Raising a lower bound with dressed operators: 7 electrons in 5 orbitals of the radical anion of azomethane with its C4–H10 bond stretched to 1.70 Å

C₂H₆N₂⁻, the radical anion of azomethane (SMILES C/N=N/C, with its heavy atoms numbered from the left), with its C4–H10 bond stretched from 1.11 to 1.70 Å. Bond lengths in Å: N2–N3 1.38. We keep 7 electrons in 5 localized ROHF/6-31G* orbitals of the doublet, and freeze the other 26. Filled in the mean field: 1 = sp(N2), 2 = π(N2–N3), 3 = σ(C4–H10). Half filled: 4 = π*(N2–N3). Empty: 5 = σ*(C4–H10).

Let a_p and b_p remove an up and a down electron from orbital p, and E_pq = a_p†a_q + b_p†b_q. Then H = Σ h_pq E_pq + ½ Σ (pq|rs) (E_pq E_rs − δ_qr E_ps) is defined by these rounded integrals, with h_pq = h_qp and (pq|rs) = (qp|rs) = (rs|pq). Any others are set to zero. That can drop small repulsion integrals, apart from their mean field, which we add to h. With that and the rounding, this H is only a model of the active space. Energies are in millihartree.
h11 = −2727, h22 = −2281, h33 = −1791, h44 = −2138, h55 = −1538, h12 = 13, h13 = −3, h14 = 12, h15 = −12, h23 = 29, h24 = −219, h25 = −35, h34 = −105, h35 = −101, h45 = 108
(11|11) = 758, (11|22) = 387, (11|33) = 202, (11|44) = 488, (11|55) = 223, (22|22) = 496, (22|33) = 232, (22|44) = 427, (22|55) = 300, (33|33) = 504, (33|44) = 219, (33|55) = 458, (44|44) = 456, (44|55) = 260, (55|55) = 496
(12|12) = 22, (14|14) = 57, (15|15) = 2, (23|23) = 7, (24|24) = 124, (25|25) = 35, (34|34) = 14, (35|35) = 132, (45|45) = 32
(11|12) = −2, (11|14) = 2, (11|15) = 11, (11|23) = 17, (11|24) = 142, (11|25) = −3, (11|34) = 35, (11|35) = 13, (11|45) = −54, (22|12) = −2, (22|15) = 2, (22|23) = 3, (22|24) = −36, (22|25) = 62, (22|34) = 26, (22|35) = 42, (22|45) = −62, (33|12) = −3, (33|13) = −3, (33|14) = −7, (33|15) = −5, (33|23) = −12, (33|24) = −29, (33|25) = −36, (33|34) = −29, (33|35) = −30, (33|45) = 58, (44|15) = 5, (44|23) = 12, (44|24) = 62, (44|25) = 24, (44|34) = 30, (44|35) = 21, (44|45) = −55, (55|12) = −2, (55|13) = −4, (55|14) = −4, (55|15) = −5, (55|23) = −21, (55|24) = −55, (55|25) = −23, (55|34) = −6, (55|35) = 40, (55|45) = 42
(12|13) = 4, (12|14) = 35, (12|15) = −5, (12|35) = 2, (13|14) = 6, (13|35) = −3, (14|15) = −9, (14|35) = 2, (15|24) = 3, (15|35) = −2, (15|45) = −2, (23|24) = 13, (23|25) = 4, (23|34) = −3, (23|35) = −22, (23|45) = −6, (24|25) = −34, (24|34) = 10, (24|35) = −17, (24|45) = −2, (25|35) = −3, (25|45) = −26, (34|35) = 35, (34|45) = −11, (35|45) = −9

E₀ is the lowest energy of this finite-basis H for 7 electrons with total spin 1/2. ⟨H⟩ is linear in the moments γ_pq = ⟨E_pq⟩ and Γ(pq|rs) = ⟨E_pq E_rs⟩ − δ_qr γ_ps, the spin-free one- and two-electron reduced density matrices (RDMs). As H is real, we can take the state to be real, with γ_pq = γ_qp and Γ(pq|rs) = Γ(rs|pq) = Γ(qp|sr). Minimizing ⟨H⟩ over all values of the moments that meet a chosen set of necessary conditions is a semidefinite program, and gives a lower bound (the variational 2-RDM method, or bootstrap).

Our operators are the excitations E_pq, the triplet excitations M_pq = √6 b_p†a_q, the singlet pairs S_pq = b_q a_p + b_p a_q, the triplet pairs T_pq = √6 a_q a_p, the hole pairs S† and T†, and c_p = √2 a_p and c†. The square roots only clear fractions. Averaging a state over all directions of its spin leaves γ and Γ unchanged, so we always do so, for trial states too. Then γ and Γ determine the averages of our operators' products. Normal ordering gives
⟨M_pq†M_rs⟩ = 3δ_pr γ_qs − Γ(qp|rs) − 2Γ(qs|rp)
⟨S_pq†S_rs⟩ = Γ(pr|qs) + Γ(ps|qr)
⟨T_pq†T_rs⟩ = Γ(pr|qs) − Γ(ps|qr)
For holes, add 2δ_pq w_rs + 2δ_rs w_pq − δ_ps w_rq − δ_rq w_ps to each Γ(pq|rs), where w = δ − γ.

The N-representability conditions that we impose are:
- Sum rules, two for the number of electrons and one for the total spin: Σ γ_pp = 7, Σ_r Γ(pq|rr) = 6γ_pq and Σ Γ(pq|qp) = −12.
- Box bounds: 0 ≤ γ_pp ≤ 2, 0 ≤ Γ(pp|qq) ≤ 4, and any other γ is within ±1 and Γ within ±2.
- ⟨A†A⟩ ≥ 0 for each single operator A above.
- The square O†O has ⟨O†O⟩ ≥ 0 for every real combination O of the operators in a chosen basis, so that their moment matrix ⟨A†B⟩ is positive semidefinite. It has a block for each type of operator, and the constant 1 counts as type E. Complete blocks give the P (S, T), Q (S†, T†) and G (E, M) conditions.

This H is small enough to diagonalize, so we do that first. To make a trial state, we take the main kets of the exact lowest state, and optimize and round their amplitudes. This trial state, which we don't normalize, gives an upper bound. In its kets, pq creates the singlet pair a_p†b_q† + a_q†b_p†, pp creates a_p†b_p†, and a lone p creates a_p†.
ψ = 100|11 22 33 4⟩ − 16|11 22 55 4⟩ + 6|11 22 44 5⟩ − 5|11 33 44 5⟩ − 4|11 22 45 3⟩ − 3|11 33 55 2⟩ − 3|11 33 55 4⟩ − 2|11 22 44 3⟩ − 2|11 35 44 2⟩ − |11 22 55 3⟩
Its energy is U ≈ −8706.360, and its correlation energy, counted from its first ket, is 27. The orbitals hold 2.00, 1.99, 1.94, 1.01 and 0.06 electrons. By the gap we mean U minus the lower bound, and by a gain or loss a rise or fall of the lower bound. We also solve with complete blocks beforehand, and use that bound and E₀ to judge our progress and decide when to stop.

We start with the operators that act only within orbitals {1}, {2, 4} or {3, 5}:
Complete blocks: c, c†
Block E: 1, E11, E22, E24, E33, E35, E42, E44, E53, E55
Block M: M11, M22, M24, M33, M35, M42, M44, M53, M55
Block S: S11, S22, S24, S33, S35, S44, S55
Block S†: S11†, S22†, S24†, S33†, S35†, S44†, S55†
Block T: T24, T35
Block T†: T24†, T35†
The bound is then −12528.

The solver's cost grows with the size of the moment matrix, so here we add dressed operators: fixed combinations of up to 6 terms, each of which takes only one row. To find candidates, we take the matrix that each block would have if it were complete, as 1 − θ times its value at the minimizer plus θ times its value in ψ. We search it for small submatrices with a negative eigenvalue, and round the lowest eigenvectors of the most promising. There are three ways to use each: imposing only its own square, adding it to the basis as one operator, so that it can mix with the others in its block, and adding each of its terms separately. Each way includes the one before. At each step we try each candidate as one operator, and keep the one that gains most. Afterwards we compare the three ways for the winner and a random sample of the others. Choices are made before rounding, and ties or very near ties are broken arbitrarily. Gains, losses and computed bounds follow from the rounded gaps, so a very small gain or loss shows as zero. Moments, matrix entries, weights and other diagnostics are each rounded from unrounded values, so they can disagree in the last digits, or show as zero when small. Numbers are computed in floating point unless they are called proved. Proved bounds are rounded outwards, and the windows between them come from the printed numbers, as do percentages. By the minimizer we mean the optimal moments, taken near their analytic centre if they aren't unique.

The dual solution is a certificate: it writes ⟨H⟩ as the bound plus nonnegative terms, such as weighted squares. A term's slack is its value in ψ, so the slacks add up to the gap and show where the bound, or ψ, falls short. In a tight certificate, an operator's square can therefore have a large weight only if the operator nearly annihilates ψ. A certificate's split into squares isn't unique, so squares that we quote in different places can come from different splits.

Step 1. The gap is 3822. We try 25 candidates, and show 4.
Terms with most slack, taking at most one from each block: 168(2 + Γ(33|45)) has 335; 136(2 + Γ(45|55)) has 272.
The off-diagonal moments that lower the minimizer's energy most, relative to ψ, are Γ(22|25) = −2 (0.00 in ψ; coefficient 124 in ⟨H⟩, counting every term with this moment), Γ(22|45) = 2 (0.02 in ψ; coefficient −124 in ⟨H⟩) and Γ(33|45) = −2 (0.00 in ψ; coefficient 116 in ⟨H⟩).
The minimizer has Γ(33|45) = −2 (0.00 in ψ; coefficient 116 in ⟨H⟩), Γ(34|53) = −2 (0.00 in ψ; coefficient 70 in ⟨H⟩), γ44 = 1.03, γ45 = 0.33, γ55 = 0.18, Γ(33|44) = 1.86, Γ(33|55) = 0.10, Γ(34|43) = −0.90 and Γ(35|53) = −0.05. For O = M34 − M35,
⟨O†O⟩ = [3γ44 − 2Γ(33|44) − Γ(34|43)] + [3γ55 − 2Γ(33|55) − Γ(35|53)] − 2[3γ45 − 2Γ(33|45) − Γ(34|53)] = 0.27 + 0.39 − 13.98 = −13.32, against 0.2 in ψ.
θ | O | ⟨O†O⟩ | in ψ | gain from its square | as one operator | as separate terms
0.7 | E15 − 0.9 E45 + 0.8 E44 + 0.7 E24 − 0.6 E54 − 0.5 E33 | −26 | 0.4 | 85 | 447 | 1243
0 | M34 − M35 | −13 | 0.2 | 528 | 1112 | 1112
0.7 | S15 − S45 − S55 + 0.6 S34 − 0.5 S33 | −41 | 0.7 | 124 | 288 | 1447
0 | S15† − 0.9 S45† + 0.8 S11† − 0.8 S33† + 0.8 S34† − 0.7 S55† | −61 | 1.8 | 207 | 440 | 1577
We keep M34 − M35. Since M34 puts an electron into the nearly full σ(C4–H10), it nearly annihilates ψ, and its square averages to only 0.10 there.

Step 2. The gap is 2710. We try 21 candidates, and show 5.
Terms with most slack: 175(2 + Γ(45|55)) has 352; 116(2 + Γ(22|25)) has 232.
Off the diagonal, the energy is lowered most by Γ(22|25) = −2 (0.00 in ψ; coefficient 124 in ⟨H⟩), Γ(22|45) = 2 (0.02 in ψ; coefficient −124 in ⟨H⟩), Γ(44|45) = 2 (0.01 in ψ; coefficient −110 in ⟨H⟩) and Γ(11|45) = 2 (0.02 in ψ; coefficient −108 in ⟨H⟩).
The minimizer has Γ(45|55) = −2 (0.01 in ψ; coefficient 84 in ⟨H⟩), Γ(44|55) = 1.06, Γ(45|54) = −0.55 and Γ(55|55) = 0.44. For O = S45 + S55,
⟨O†O⟩ = [Γ(44|55) + Γ(45|54)] + 2Γ(55|55) + 4Γ(45|55) = 0.51 + 0.88 − 8.00 = −6.61, against 0.18 in ψ.
θ | O | ⟨O†O⟩ | in ψ | gain from its square | as one operator | as separate terms
0.7 | E14 − E15 + 0.8 E35 | −11 | <0.1 | 27 | 78 | 258
0 | M45 − M55 | −12 | 0.2 | 348 | 882 | 882
0 | S15 − 0.8 S45 − 0.8 S55 + 0.7 S23 + 0.6 S11 − 0.6 S33 | −44 | 3.2 | 127 | 173 | 939
0 | S45 + S55 | −6.6 | 0.18 | 268 | 606 | 606
0 | T34† + 0.9 T13† + 0.8 T14† + 0.6 T35† | −18 | <0.1 | 21 | 23 | 191
We keep M45 − M55. Since M45 takes an electron from the nearly empty σ*(C4–H10), it nearly annihilates ψ, and its square averages to only 0.082 there.

Step 3. The gap is 1828. We try 21 candidates, and show 4.
Terms with most slack: 130(2 + Γ(22|25)) has 260; 68(2 − Γ(24|25)) has 133.
Off the diagonal, the energy is lowered most by Γ(22|25) = −2 (0.00 in ψ; coefficient 124 in ⟨H⟩), Γ(33|45) = −2 (0.00 in ψ; coefficient 116 in ⟨H⟩) and Γ(11|45) = 2 (0.02 in ψ; coefficient −108 in ⟨H⟩).
The minimizer has Γ(22|25) = −2 (0.00 in ψ; coefficient 124 in ⟨H⟩) and Γ(22|23) = −2 (0.00 in ψ; coefficient 6 in ⟨H⟩). For A = S22†, B = S25† and C = S23†,
⟨A†A⟩ = 4 − 4γ22 + 2Γ(22|22) = 0.02
⟨A†B⟩ = −2γ25 + 2Γ(22|25) = −5.02, ⟨B†B⟩ = 2 − γ22 − γ55 + Γ(22|55) + Γ(25|52) = 0
⟨A†C⟩ = −2γ23 + 2Γ(22|23) = −4.30, ⟨B†C⟩ = −γ35 + Γ(22|35) + Γ(23|52) = −0.43, ⟨C†C⟩ = 2 − γ22 − γ33 + Γ(22|33) + Γ(23|32) = 0.32
So O = A + 0.8B + 0.7C has ⟨O†O⟩ = −14, against less than 0.1 in ψ.
θ | O | ⟨O†O⟩ | in ψ | gain from its square | as one operator | as separate terms
0 | M13 + M23 + 0.9 M33 + 0.8 M35 + 0.8 M55 + 0.7 M31 | −86 | 0.2 | 47 | 80 | 576
0 | M22 − M25 | −13 | <0.1 | 236 | 628 | 628
0 | S22† + 0.8 S25† + 0.7 S23† | −14 | <0.1 | 131 | 358 | 766
0.7 | T35 + 0.3 T34 − 0.3 T45 | −1.6 | 0.28 | 5 | 5 | 16
We keep M22 − M25.

Step 4. The gap is 1200. We try 24 candidates, and show 5.
Terms with most slack: the square of S33† + 0.97 S55† − 0.26 S24† + 0.15 S22† + … with weight 36 has 91; 44(2 − Γ(23|53)) has 88; 44(2 + Γ(11|23)) has 87.
The minimizer has Γ(23|53) = 2 (0.00 in ψ; coefficient −44 in ⟨H⟩), γ33 = 1.22, γ55 = 1.01, Γ(22|33) = 2.32, Γ(23|32) = −0.98, Γ(33|55) = 0.52 and Γ(35|53) = −0.17. For O = M23 + 0.8 M35,
⟨O†O⟩ = [3γ33 − 2Γ(22|33) − Γ(23|32)] + 0.64[3γ55 − 2Γ(33|55) − Γ(35|53)] − 4.8Γ(23|53) = 0.00 + 1.38 − 9.60 = −8.22, against 0.13 in ψ.
θ | O | ⟨O†O⟩ | in ψ | gain from its square | as one operator | as separate terms
0 | E15 − E45 + 0.9 E11 + 0.9 E51 − 0.9 E54 − 0.8 E33 | −36 | 2.5 | 53 | 200 | 349
0 | E14 + 0.8 E31 − 0.8 E33 + 0.6 E11 | −12 | 0.2 | 41 | 85 | 138
0 | M23 + 0.8 M35 | −8.2 | 0.13 | 75 | 373 | 373
0.7 | S15 − S45 + 0.4 S11 | −12 | 0.7 | 33 | 120 | 198
0 | S15† + 0.9 S11† − 0.8 S45† + 0.7 S23† − 0.7 S33† | −38 | 0.5 | 95 | 164 | 443
We keep M23 + 0.8 M35.

Step 5. The gap is 827. We try 25 candidates, and show 5.
Slack in each block or other part of the certificate, leaving out any that rounds to zero: box bounds 472, single operators 2, E 39, M 150, S† 65, c† 99.
Terms with most slack: the square of c2† − 0.65 c5† − 0.44 c3† + … with weight 116 has 96; the square of M34 − 0.83 M23 − 0.68 M35 − 0.46 M53 + … with weight 37 has 66.
Off the diagonal, the energy is lowered most by Γ(11|45) = 2 (0.02 in ψ; coefficient −108 in ⟨H⟩), Γ(22|25) = −1.13 (0.00 in ψ; coefficient 124 in ⟨H⟩), γ24 = 0.32 (0.00 in ψ; coefficient −438 in ⟨H⟩) and Γ(33|45) = −1.01 (0.00 in ψ; coefficient 116 in ⟨H⟩).
The minimizer has Γ(14|15) = 2 (0.00 in ψ; coefficient −18 in ⟨H⟩), γ11 = 1.95, γ44 = 1.52, γ55 = 0.93, Γ(11|11) = 1.91, Γ(44|55) = 1.68 and Γ(45|54) = −0.93. For O = S11† − S45†,
⟨O†O⟩ = [4 − 4γ11 + 2Γ(11|11)] + [2 − γ44 − γ55 + Γ(44|55) + Γ(45|54)] − 4Γ(14|15) = 0.02 + 0.30 − 8.00 = −7.68, against 1.0 in ψ.
θ | O | ⟨O†O⟩ | in ψ | gain from its square | as one operator | as separate terms
0 | E15 + 0.9 E11 − 0.9 E45 + 0.9 E51 − 0.9 E54 − 0.8 E33 | −33 | 2.5 | 48 | 192 | 308
0.7 | E15 + 0.8 E11 + 0.8 E14 − 0.7 E33 − 0.7 E45 − 0.6 E55 | −22 | <0.1 | 105 | 158 | 356
0 | M11 − M15 − 0.9 M41 | −33 | 2.4 | 63 | 119 | 205
0 | S13 + S15 − 0.9 S55 − 0.8 S33 − 0.8 S35 | −37 | 3.8 | 59 | 75 | 113
0 | S11† − S45† | −7.7 | 1.0 | 34 | 100 | 100
We keep E15 + 0.9 E11 − 0.9 E45 + 0.9 E51 − 0.9 E54 − 0.8 E33. To see why E33 and E11 go together, note that E33|11 22 33 4⟩ = E11|11 22 33 4⟩. So this ket of ψ is annihilated by E33 − E11. Its square averages to 0.12 in ψ, against 3.9 for E33 alone.

Step 6. The gap is 635. We try 24 candidates, and show 5.
The minimizer has Γ(13|14) = −2 (0.00 in ψ; coefficient 12 in ⟨H⟩) and Γ(14|15) = 2 (0.00 in ψ; coefficient −18 in ⟨H⟩). For A = M41, B = M13 and C = M15,
⟨A†A⟩ = 3γ11 − 2Γ(11|44) − Γ(14|41) = 1.49
⟨A†B⟩ = −3Γ(13|14) = 6, ⟨B†B⟩ = 3γ33 − 2Γ(11|33) − Γ(13|31) = 0.06
⟨A†C⟩ = −3Γ(14|15) = −6, ⟨B†C⟩ = 3γ35 − 2Γ(11|35) − Γ(13|51) = 0.10, ⟨C†C⟩ = 3γ55 − 2Γ(11|55) − Γ(15|51) = 0
So O = A − 0.8B + 0.8C has ⟨O†O⟩ = −18, against 3.0 in ψ.
θ | O | ⟨O†O⟩ | in ψ | gain from its square | as one operator | as separate terms
0 | M41 − 0.8 M13 + 0.8 M15 | −18 | 3.0 | 44 | 50 | 167
0 | S11 + 0.8 S14 − 0.7 S25 + 0.7 S34 − 0.5 S45 | −20 | 5.1 | 10 | 25 | 200
0 | S11† − S45† | −7.7 | 1.0 | 34 | 115 | 115
0 | S11† + 0.6 S14† − 0.6 S25† + 0.6 S34† − 0.4 S45† | −20 | 0.1 | 37 | 71 | 289
0 | S11† − 0.9 S25† + 0.8 S14† | −16 | <0.1 | 13 | 39 | 145
We keep S11† − S45†.

Step 7. The gap is 520. We try 22 candidates, and show 6.
Terms with most slack: 28(2 + Γ(11|23)) has 55; the square of M45 + 0.84 M23 − 0.54 M42 − 0.53 M55 + … with weight 20 has 48; the square of c2† − 0.54 c5† − 0.45 c3† + 0.11 c4† + … with weight 83 has 48.
Off the diagonal, the energy is lowered most by Γ(11|45) = 1.32 (0.02 in ψ; coefficient −108 in ⟨H⟩), Γ(22|25) = −0.98 (0.00 in ψ; coefficient 124 in ⟨H⟩) and Γ(33|45) = −1.01 (0.00 in ψ; coefficient 116 in ⟨H⟩).
The minimizer has Γ(13|55) = 2 (0.00 in ψ; coefficient −8 in ⟨H⟩) and Γ(14|53) = −2 (0.00 in ψ; coefficient 4 in ⟨H⟩). For A = T35, B = T15 and C = T34,
⟨A†A⟩ = Γ(33|55) − Γ(35|53) = 0.79
⟨A†B⟩ = Γ(13|55) − Γ(15|53) = 1.71, ⟨B†B⟩ = Γ(11|55) − Γ(15|51) = 2.24
⟨A†C⟩ = Γ(33|45) − Γ(34|53) = −1.51, ⟨B†C⟩ = Γ(13|54) − Γ(14|53) = 2, ⟨C†C⟩ = Γ(33|44) − Γ(34|43) = 2.34
So O = A − 0.8B + 0.8C has ⟨O†O⟩ = −4.0, against 2.0 in ψ.
θ | O | ⟨O†O⟩ | in ψ | gain from its square | as one operator | as separate terms
0.7 | E14 + 0.9 E31 + 0.6 E11 − 0.6 E33 − 0.6 E55 | −16 | 0.1 | 62 | 82 | 138
0 | E14 + 0.8 E11 + 0.8 E31 − 0.7 E33 − 0.7 E55 + 0.6 E41 | −23 | 0.4 | 48 | 93 | 139
0.7 | M21 − 0.9 M13 + 0.9 M15 + 0.8 M45 − 0.7 M23 | −51 | 0.1 | 23 | 43 | 140
0.7 | S25 − 0.6 S14 − 0.4 S11 | −6.1 | 1.1 | 1 | 13 | 54
0 | T35 − 0.8 T15 + 0.8 T34 | −4.0 | 2.0 | 0 | 0 | 0
0 | T13† − 0.9 T23† − 0.9 T35† + 0.5 T12† + 0.5 T25† | −19 | <0.1 | 6 | 19 | 155
We keep E14 + 0.8 E11 + 0.8 E31 − 0.7 E33 − 0.7 E55 + 0.6 E41. The sum E33 + E55 counts the electrons in σ(C4–H10) and σ*(C4–H10) together, and that number fluctuates much less than its parts: its variance is 0.013 in ψ, against 0.11 for E55 alone.

Step 8. The gap is 427. We try 21 candidates, and show 5.
Slack by part: box bounds 216, single operators 2, E 27, M 82, S 2, S† 49, c† 49.
θ | O | ⟨O†O⟩ | in ψ | gain from its square | as one operator | as separate terms
0.7 | E13 − 0.8 E12 − 0.7 E35 + 0.6 E33 − 0.5 E11 − 0.4 E53 | −15 | 0.2 | 23 | 103 | 131
0 | S13 − 0.9 S11 + 0.8 S25 − 0.7 S23 + 0.4 S33 | −21 | 6.7 | 8 | 9 | 69
0.7 | S35 − 0.9 S15 | −3.5 | 0.06 | 0 | 14 | 14
0 | T35 − 0.8 T13 − 0.8 T15 − 0.6 T12 − 0.5 T45 | −8.7 | 6.1 | 0 | 0 | 29
0.7 | T35 − 0.6 T45 − 0.5 T15 − 0.2 T13 | −2.7 | 0.34 | 0 | 0 | 19
We keep E13 − 0.8 E12 − 0.7 E35 + 0.6 E33 − 0.5 E11 − 0.4 E53.

Step 9. The gap is 324. We try 21 candidates, and show 6.
The minimizer has Γ(12|15) = 2 (0.00 in ψ; coefficient −10 in ⟨H⟩), γ11 = 1.86, γ22 = 1.45, γ55 = 0.87, Γ(11|11) = 1.73, Γ(22|55) = 0.96 and Γ(25|52) = −0.49. For O = S11† − S25†,
⟨O†O⟩ = [4 − 4γ11 + 2Γ(11|11)] + [2 − γ22 − γ55 + Γ(22|55) + Γ(25|52)] − 4Γ(12|15) = 0.02 + 0.15 − 8.00 = −7.83, against less than 0.01 in ψ.
θ | O | ⟨O†O⟩ | in ψ | gain from its square | as one operator | as separate terms
0 | M21 + 0.9 M11 + 0.7 M12 + 0.7 M15 − 0.7 M22 | −42 | <0.1 | 3 | 16 | 57
0 | S25 − 0.7 S11 − 0.7 S14 | −7.7 | 2.5 | 1 | 3 | 46
0.7 | S15 − 0.8 S25 − 0.7 S35 + 0.3 S13 − 0.3 S33 | −7.7 | 0.68 | 0 | 4 | 59
0 | S11† − S25† | −7.8 | <0.01 | 19 | 92 | 92
0.7 | T15 − 0.9 T25 − 0.9 T35 + 0.8 T45 − 0.4 T14 − 0.4 T24 | −11 | 1.3 | 0 | 0 | 15
0 | T35† + 0.9 T23† | −5.0 | 0.02 | 46 | 50 | 50
We keep S11† − S25†.

If a square averages to −v at the minimizer, forcing it up to zero should raise the bound by about kv²/2, where k is its stiffness. A new operator often gains more than that, since it allows other squares too. One extra solve gives the stiffness of every square: 1/k = gᵀ(∇²Φ)⁻¹g, where g is the gradient of that average with respect to the independent moments, and Φ = −μ Σ log det is the interior-point solver's barrier, summed over the blocks and scalar inequalities, at the central path's point with μ = gap/200. These estimates can be a poor guide, so we leave them out at steps where box bounds account for much of the gap.

Step 10. The gap is 232.0. We try 20 candidates, and show 5.
Terms with most slack: the square of S25† − 0.62 S55† − 0.59 S33† + 0.26 S24† + … with weight 55 has 59; the square of M23 − 0.75 M55 + 0.75 M45 − 0.73 M11 + … with weight 20 has 49; the square of E33 + 0.98 E55 + 0.58 E22 − 3.66 + … with weight 186 has 17.
Off the diagonal, the energy is lowered most by Γ(11|45) = 1.10 (0.02 in ψ; coefficient −108 in ⟨H⟩), γ24 = 0.19 (0.00 in ψ; coefficient −438 in ⟨H⟩), Γ(25|33) = 1.10 (0.00 in ψ; coefficient −72 in ⟨H⟩) and Γ(33|45) = −0.62 (0.00 in ψ; coefficient 116 in ⟨H⟩).
The minimizer has Γ(25|33) = 1.10 (0.00 in ψ; coefficient −72 in ⟨H⟩) and Γ(22|33) = 2.72 (3.86 in ψ). For A = S23† and B = S35†,
⟨A†A⟩ = 2 − γ22 − γ33 + Γ(22|33) + Γ(23|32) = 0.03
⟨A†B⟩ = −γ25 + Γ(23|35) + Γ(25|33) = 0.99, ⟨B†B⟩ = 2 − γ33 − γ55 + Γ(33|55) + Γ(35|53) = 0.11
So O = A − B has ⟨O†O⟩ = −1.8, against 0.01 in ψ.
θ | O | ⟨O†O⟩ | in ψ | k | kv²/2 | gain from its square | as one operator | as separate terms
0 | E12 + E22 − 0.9 E11 + 0.9 E21 | −14 | 0.1 | 0.054 | 5.3 | 2.4 | 26.1 | 30.0
0 | M11 + M12 + M21 − M22 | −45 | <0.1 | 0.0049 | 5.0 | 2.4 | 3.1 | 4.3
0 | S55 − 0.9 S13 | −5.2 | 1.7 | 0.092 | 1.2 | 0.2 | 1.5 | 1.5
0 | S23† − S35† | −1.8 | 0.01 | 34 | 55 | 40.5 | 73.1 | 73.1
0 | T23† + T35† | −5.8 | 0.02 | 4.1 | 69 | 48.6 | 48.8 | 48.8
We keep S23† − S35†.

Step 11. The gap is 158.9. We try 23 candidates, and show 6.
Terms with most slack: the square of S25† − 0.98 S33† − 0.78 S55† + 0.51 S24† + … with weight 23 has 37; the square of M45 + 0.69 M35 − 0.56 M55 − 0.44 M42 + … with weight 34 has 33; 5.2(2 + Γ(12|44)) has 10.
θ | O | ⟨O†O⟩ | in ψ | k | kv²/2 | gain from its square | as one operator | as separate terms
0.7 | E12 − 0.7 E11 + 0.7 E22 | −5.4 | 0.01 | 0.32 | 4.7 | 2.3 | 28.4 | 28.4
0 | E12 + E21 − 0.7 E11 + 0.7 E22 − 0.7 E35 − 0.7 E53 | −22 | 0.7 | 0.065 | 16 | 6.1 | 26.5 | 29.6
0.7 | S25 + S55 − 0.9 S15 − 0.8 S13 + 0.4 S33 + 0.3 S11 | −14 | 2.0 | 0.034 | 3.3 | 0.2 | 8.7 | 16.5
0.7 | S11† − S12† | −7.9 | 0 | 0.11 | 3.4 | 0.8 | 3.2 | 3.2
0 | T35 − 0.7 T15 − 0.5 T13 + 0.5 T34 + 0.4 T25 | −8.8 | 2.4 | 0.16 | 6.2 | 0.3 | 1.4 | 6.8
0.7 | T35 − 0.9 T15 + 0.5 T25 + 0.3 T34 + 0.2 T14 | −7.8 | 0.59 | 0.12 | 3.7 | 0.1 | 0.1 | 4.2
We keep E12 − 0.7 E11 + 0.7 E22. Note that E22|11 22 33 4⟩ = E11|11 22 33 4⟩. So this ket of ψ is annihilated by E22 − E11. Its square averages to 0.015 in ψ, against 4.0 for E22 alone.

Step 12. The gap is 130.5. We try 23 candidates, and show 5.
Slack by part: box bounds 1, E 19, M 57, S† 51, c† 3.
The minimizer has Γ(11|45) = 1.19 (0.02 in ψ; coefficient −108 in ⟨H⟩) and γ55 = 0.73 (0.06 in ψ). For A = T14† and B = T15†,
⟨A†A⟩ = 6 − 3γ11 − 3γ44 + Γ(11|44) − Γ(14|41) = 0
⟨A†B⟩ = −3γ45 + Γ(11|45) − Γ(14|51) = 2.55, ⟨B†B⟩ = 6 − 3γ11 − 3γ55 + Γ(11|55) − Γ(15|51) = 0.08
So O = A − B has ⟨O†O⟩ = −5.0, against 0 in ψ.
θ | O | ⟨O†O⟩ | in ψ | k | kv²/2 | gain from its square | as one operator | as separate terms
0 | E15 − 0.7 E24 − 0.5 E53 | −4.3 | 0.51 | 0.32 | 3.0 | 0.6 | 35.4 | 35.4
0.7 | E15 − 0.9 E24 | −3.3 | 0.01 | 0.37 | 2.0 | 0.8 | 35.4 | 35.4
0 | M14 + M15 | −4.8 | 0 | 3.4 | 39 | 19.6 | 19.8 | 20.6
0.7 | M11 + M15 | −8.3 | 0 | 0.64 | 22 | 14.9 | 16.0 | 16.0
0 | T14† − T15† | −5.0 | 0 | 3.5 | 44 | 21.1 | 21.1 | 21.8
We keep E15 − 0.7 E24 − 0.5 E53.

Step 13. The gap is 95.1. We try 18 candidates, and show 5.
Terms with most slack: the square of S33† + 0.74 S45† + 0.51 S55† − 0.48 S25† + … with weight 36 has 30; the square of M45 − 0.49 M55 − 0.41 M11 + 0.37 M35 + … with weight 40 has 21.
The minimizer has Γ(11|34) = −0.43 (0.05 in ψ; coefficient 70 in ⟨H⟩) and γ44 = 1.20 (1.01 in ψ). For A = T14†, B = T13† and C = T45†,
⟨A†A⟩ = 6 − 3γ11 − 3γ44 + Γ(11|44) − Γ(14|41) = 0
⟨A†B⟩ = −3γ34 + Γ(11|34) − Γ(13|41) = −0.79, ⟨B†B⟩ = 6 − 3γ11 − 3γ33 + Γ(11|33) − Γ(13|31) = 0
⟨A†C⟩ = 3γ15 + Γ(14|45) − Γ(15|44) = −0.51, ⟨B†C⟩ = Γ(14|35) − Γ(15|34) = −0.05, ⟨C†C⟩ = 6 − 3γ44 − 3γ55 + Γ(44|55) − Γ(45|54) = 2.28
So O = A + 0.9B + 0.2C has ⟨O†O⟩ = −1.6, against 0.12 in ψ.
θ | O | ⟨O†O⟩ | in ψ | k | kv²/2 | gain from its square | as one operator | as separate terms
0 | E45 − 0.5 E44 | −0.63 | 0.27 | 58 | 12 | 9.2 | 45.5 | 45.5
0.7 | E44 − 0.9 E45 + 0.8 E25 − 0.4 E33 − 0.4 E55 | −2.1 | 0.06 | 16 | 35 | 25.5 | 46.6 | 57.2
0.7 | S34† + 0.9 S11† − 0.4 S44† − 0.2 S45† | −1.9 | 0.05 | 5.7 | 10 | 6.5 | 35.5 | 35.5
0 | T25 − 0.6 T24 + 0.6 T45 | −0.47 | 1.2 | 10 | 1.1 | 1.5 | 1.9 | 1.9
0 | T14† + 0.9 T13† + 0.2 T45† | −1.6 | 0.12 | 1.0 | 1.3 | 0.0 | 0.0 | 17.7
We keep E44 − 0.9 E45 + 0.8 E25 − 0.4 E33 − 0.4 E55. The sum E33 + E55 counts the electrons in σ(C4–H10) and σ*(C4–H10) together, and that number fluctuates much less than its parts: its variance is 0.013 in ψ, against 0.11 for E33 alone.

Step 14. The gap is 48.5. We try 21 candidates, and show 6.
Terms with most slack: the square of M45 + 0.78 M35 − 0.45 M55 − 0.29 M33 + … with weight 22 has 9; the square of E44 + 0.71 E22 − 0.64 E24 − 3.52 + … with weight 42 has 8.
The minimizer has Γ(11|34) = −0.29 (0.05 in ψ; coefficient 70 in ⟨H⟩) and γ24 = 0.16 (0.00 in ψ; coefficient −438 in ⟨H⟩). For A = T13†, B = T14†, C = T12† and D = T24†,
⟨A†A⟩ = 6 − 3γ11 − 3γ33 + Γ(11|33) − Γ(13|31) = 0
⟨A†B⟩ = −3γ34 + Γ(11|34) − Γ(13|41) = −0.65, ⟨B†B⟩ = 6 − 3γ11 − 3γ44 + Γ(11|44) − Γ(14|41) = 0
⟨A†C⟩ = −3γ23 + Γ(11|23) − Γ(12|31) = −0.25, ⟨B†C⟩ = −3γ24 + Γ(11|24) − Γ(12|41) = −0.03, ⟨C†C⟩ = 6 − 3γ11 − 3γ22 + Γ(11|22) − Γ(12|21) = 0
⟨A†D⟩ = Γ(12|34) − Γ(14|32) = 0, ⟨B†D⟩ = −3γ12 + Γ(12|44) − Γ(14|42) = −0.28, ⟨C†D⟩ = 3γ14 + Γ(12|24) − Γ(14|22) = −0.17, ⟨D†D⟩ = 6 − 3γ22 − 3γ44 + Γ(22|44) − Γ(24|42) = 0.00
So O = A + B + 0.5C + 0.5D has ⟨O†O⟩ = −1.9, against less than 0.01 in ψ.
θ | O | ⟨O†O⟩ | in ψ | k | kv²/2 | gain from its square | as one operator | as separate terms
0 | E34 + 0.9 E11 − 0.9 E45 − 0.8 E33 − 0.8 E55 + 0.7 E43 | −2.5 | 0.50 | 4.4 | 14 | 9.7 | 25.4 | 32.6
0.7 | E34 + 0.7 E11 − 0.5 E55 − 0.4 E22 + 0.4 E24 − 0.4 E33 | −1.1 | 0.07 | 19 | 11 | 12.0 | 22.4 | 22.4
0 | M14 − 0.7 M13 − 0.6 M31 | −1.8 | 0.07 | 3.6 | 5.8 | 4.4 | 4.5 | 8.1
0 | S11† + S34† | −1.3 | 0.03 | 6.8 | 5.7 | 3.3 | 28.3 | 28.3
0 | T35 − T45 − 0.3 T15 | −0.21 | 0.11 | 1.3 | <0.1 | 0.0 | 0.0 | 0.2
0 | T13† + T14† + 0.5 T12† + 0.5 T24† | −1.9 | <0.01 | 0.059 | 0.1 | 0.0 | 8.3 | 11.3
We keep S11† + S34†.

With 14 dressed operators, the bound is −8726.51 and the gap is 20.15. We stop here to keep the program small. The operators' squares alone would leave a gap of 2081, and their separate terms (18 new operators) would leave 11.28.
For comparison, a greedy search with up to 14 plain operators picks these, with the gap after each: M34 → 2710; E25 → 1827; M45 → 1193; E23 → 736; E45 → 563; E15 → 413; E41 → 314; E13 → 243.3; E12 → 173.3; S25† → 124.5; E34 → 91.3; S45† → 62.5; S23† → 38.0; S34† → 26.84.

Completing every block, which gives all of P, Q and G, would leave a gap of 3.27. Adding the T1 and T2 conditions as well, ⟨O†O + OO†⟩ ≥ 0 for every cubic O, would leave 0.484.

The sum-of-squares certificate for the conditions that we chose, rounded to rational numbers and verified in exact arithmetic, proves E₀ ≥ −8726.51. These are some of its main squares:
weight | operator | slack
283 | E55 + 0.96 E33 + 0.7 E22 − 4.2 + … | 1.7
69 | E15 + 0.53 E12 − 0.28 E11 + 1.03 + … | 0.3
66 | S33† − 0.38 S11† − 0.37 S34† − 0.34 S23† + … | 1.2
44 | E35 − 0.54 E24 + 0.42 E55 − 0.5 + … | 1.8
27 | S55 − 0.46 S35 + 0.23 S44 − 0.21 S24 + … | 1.2
25 | E13 + 0.79 E33 − 0.76 E11 − 0.9 + … | 0.8

With the trial state, we have proved −8726.51 ≤ E₀ ≤ −8706.36, a window of 20.15, or 75% of ψ's correlation energy. Our earlier diagonalization gave E₀ ≈ −8706.82, so the lower bound is off by 19.69 and the upper by 0.46.